Cutting a C₉H₇ cation with one triangle and one pentagon into fragments: lower bounds in the Hubbard model

The neutral parent is C₉H₇, with the SMILES [CH2]C(=C)C1=C2C=C2C=C1. Its nine carbons, numbered in that order, have one π orbital each, and the 10 bonds are 1–2–3, 4–5–6–7–8–9, 2–4, 4–9 and 5–7. The Hamiltonian is H = −t Σ hᵢⱼ + U Σ nᵢ↑nᵢ↓, where hᵢⱼ = Σσ (c†ᵢσ cⱼσ + h.c.) hops along a bond. Here t = 1 and U = 2, so energies are in units of t.

We bound E₀, the lowest energy of this finite lattice model with eight π electrons, using interacting pieces of at most six atoms.

Bounds are rounded outwards (lower ones down, upper ones up), unless marked “about”. Gaps and percentages come from the printed numbers.

From above, the best determinant found, with Sᶻ = 1, gives −8.046 and a Lanczos vector of spin 1 over 15,876 determinants gives E₀ ≤ −8.445, with a hopping energy of −10.6. For a lower bound, put xᵢ = nᵢ − 1 and qᵢ = xᵢ²/2. Since Σxᵢ = −1, the on-site terms equal 2Σqᵢ − 1, and any multiple μ(Σxᵢ + 1) can be subtracted. If H is cut into pieces, E₀ is at least the sum of their lowest eigenvalues, each taken over all electron numbers N and spins S (Anderson's bound).

Start with the triangles and pentagons with linking pieces. A linking piece is a bond that those rings miss, with its neighbours if that makes at most six. Each term is shared equally among those of the three pieces that contain it. Here μ = −0.6, which leaves a constant of −0.4.

piece | how many | N, S | energy ≥
−(h₁₂ + h₂₃ + h₂₄) − 0.5(h₄₅ + h₄₉) + 2(q₁ + q₂ + q₃) + q₄ + q₉ + (2/3)q₅ + 0.6(x₁ + x₂ + x₃) + 0.3(x₄ + x₉) + 0.2x₅ | 1 | 4, 0 | −3.294
−0.5(h₄₅ + h₄₉ + h₅₇) − (h₇₈ + h₈₉) + q₄ + q₇ + q₉ + (2/3)q₅ + 2q₈ + 0.3(x₄ + x₇ + x₉) + 0.2x₅ + 0.6x₈ | 1 | 5, 1/2 | −3.091
−(h₅₆ + h₆₇) − 0.5h₅₇ + (2/3)q₅ + 2q₆ + q₇ + 0.2x₅ + 0.6x₆ + 0.3x₇ | 1 | 2, 0 | −2.762

So E₀ ≥ −0.4 − 3.294 − 3.091 − 2.762 = −9.547. The pieces' ground states disagree: ⟨h₄₉⟩ is 0.51 in {4, 5, 7, 8, 9} but 1.22 in {1, 2, 3, 4, 5, 9} (the symmetry-averaged trial state has 1.04), and ⟨q₇⟩ is 0.167 in {4, 5, 7, 8, 9} but 0.258 in {5, 6, 7} (the trial state has 0.217). Moving a little of a term to the piece where it contributes the higher energy raises the sum.

The next table tunes the shares, then adds a free-electron piece that spans the whole graph (its minimum is −Σ|one-electron levels|), and then lets overlapping pieces trade terms Sᵢ·Sⱼ, xᵢxⱼ and longer hops that cancel in the sum. Each entry has its own tuned μ. A piece that lies inside a larger one is dropped.

pieces | how many | atoms in each | equal | tuned | free piece | trades | gap/hopping energy | seconds
bonds | 10 | 2 | −15.601 | −15.532 | −10.492 | −10.492 | 19% | 1.5
stars (an atom and its neighbours) | 6 | 3–4 | −9.867 | −9.361 | −9.199 | −9.028 | 5.5% | 3.2
connected triples | 13 | 3 | −11.568 | −10.856 | −9.679 | −9.460 | 9.6% | 4.7
triangles and pentagons with linking pieces | 3 | 3–6 | −9.517 | −9.059 | −8.970 | −8.837 | 3.7% | 6.8
connected sets of four | 18 | 4 | −11.570 | −9.285 | −9.156 | −8.864 | 4.0% | 12
fused triangles and pentagons (joined in pairs where they share a bond) with linking pieces | 2 | 6 | −8.961 | −8.663 | −8.663 | −8.594 | 1.4% | 9.8
bonds with all their neighbours | 6 | 4–6 | −10.025 | −9.156 | −9.042 | −8.617 | 1.6% | 21

For the fused triangles and pentagons with linking pieces, the three steps remove 58%, 0% and 13% of the equal shares' gap. Without the free piece, the tuned bonds do worse than simply dropping U, which gives about −11.60.

Here is a whole certificate on the fused triangles and pentagons with linking pieces, with the shares from the column “trades” rounded. Here μ = −0.53, which leaves a constant of −0.47. A piece's slack is its mean in the trial state less its bound.

piece | copies | N, S | energy ≥ | slack
−(h₁₂ + h₂₃) + 0.04(h₁₄ + h₃₄) − 0.05(h₁₅ + h₃₅) − 0.03(h₁₉ + h₃₉) − 0.94h₂₄ − 0.06h₂₅ − 0.04h₂₉ − 0.22h₄₅ − 0.29h₄₉ + 0.02h₅₉ + 2(q₁ + q₂ + q₃) + 1.48q₄ + 0.05q₅ + 0.17q₉ + 0.53(x₁ + x₂ + x₃) + 0.11x₄ + 0.01x₅ + 0.02x₉ − 0.07(x₄x₉ + x₅x₉) − 0.1S₄·S₅ − 0.18S₄·S₉ + 0.03S₅·S₉ | 1 | 6, 1 | −2.552 | 0.065
−0.51(h₄₅ + h₄₉) − 0.08h₄₆ − 0.1h₄₇ − 0.06h₄₈ − 0.91h₅₆ − 0.88h₅₇ + 0.06(h₅₈ + h₆₉) − 0.21h₅₉ − 1.01(h₆₇ + h₇₈) − 0.01h₆₈ + 0.08h₇₉ − 0.96h₈₉ + 0.52q₄ + 1.95q₅ + 2(q₆ + q₇ + q₈) + 1.83q₉ + 0.14x₄ + 0.28x₅ + 0.52(x₆ + x₇) + 0.53x₈ + 0.36x₉ + 0.07(x₄x₉ + x₅x₉) + 0.1S₄·S₅ + 0.18S₄·S₉ − 0.03S₅·S₉ | 1 | 6, 0 | −4.714 | 0.057
−0.04(h₁₄ + h₃₄ + h₈₉) + 0.05(h₁₅ + h₃₅) + 0.03(h₁₉ + h₃₉) − 0.06(h₂₄ + h₅₈ + h₆₉) + 0.06(h₂₅ + h₄₈) + 0.04h₂₉ − 0.27h₄₅ + 0.08h₄₆ + 0.1h₄₇ − 0.2h₄₉ − 0.09h₅₆ − 0.12h₅₇ + 0.19h₅₉ + 0.01(h₆₇ + h₆₈ + h₇₈) − 0.08h₇₉ + 0.28x₄ + 0.24x₅ + 0.01(x₆ + x₇) + 0.15x₉ | 1 | free | −0.906 | 0.075

So E₀ ≥ −0.47 − 2.552 − 4.714 − 0.906 = −8.642. The slacks add up to 0.197, which is this certificate's gap, and 38% of that lies in the free piece. The best entry in the table of all the cuts gives −8.594 ≤ E₀ ≤ −8.445.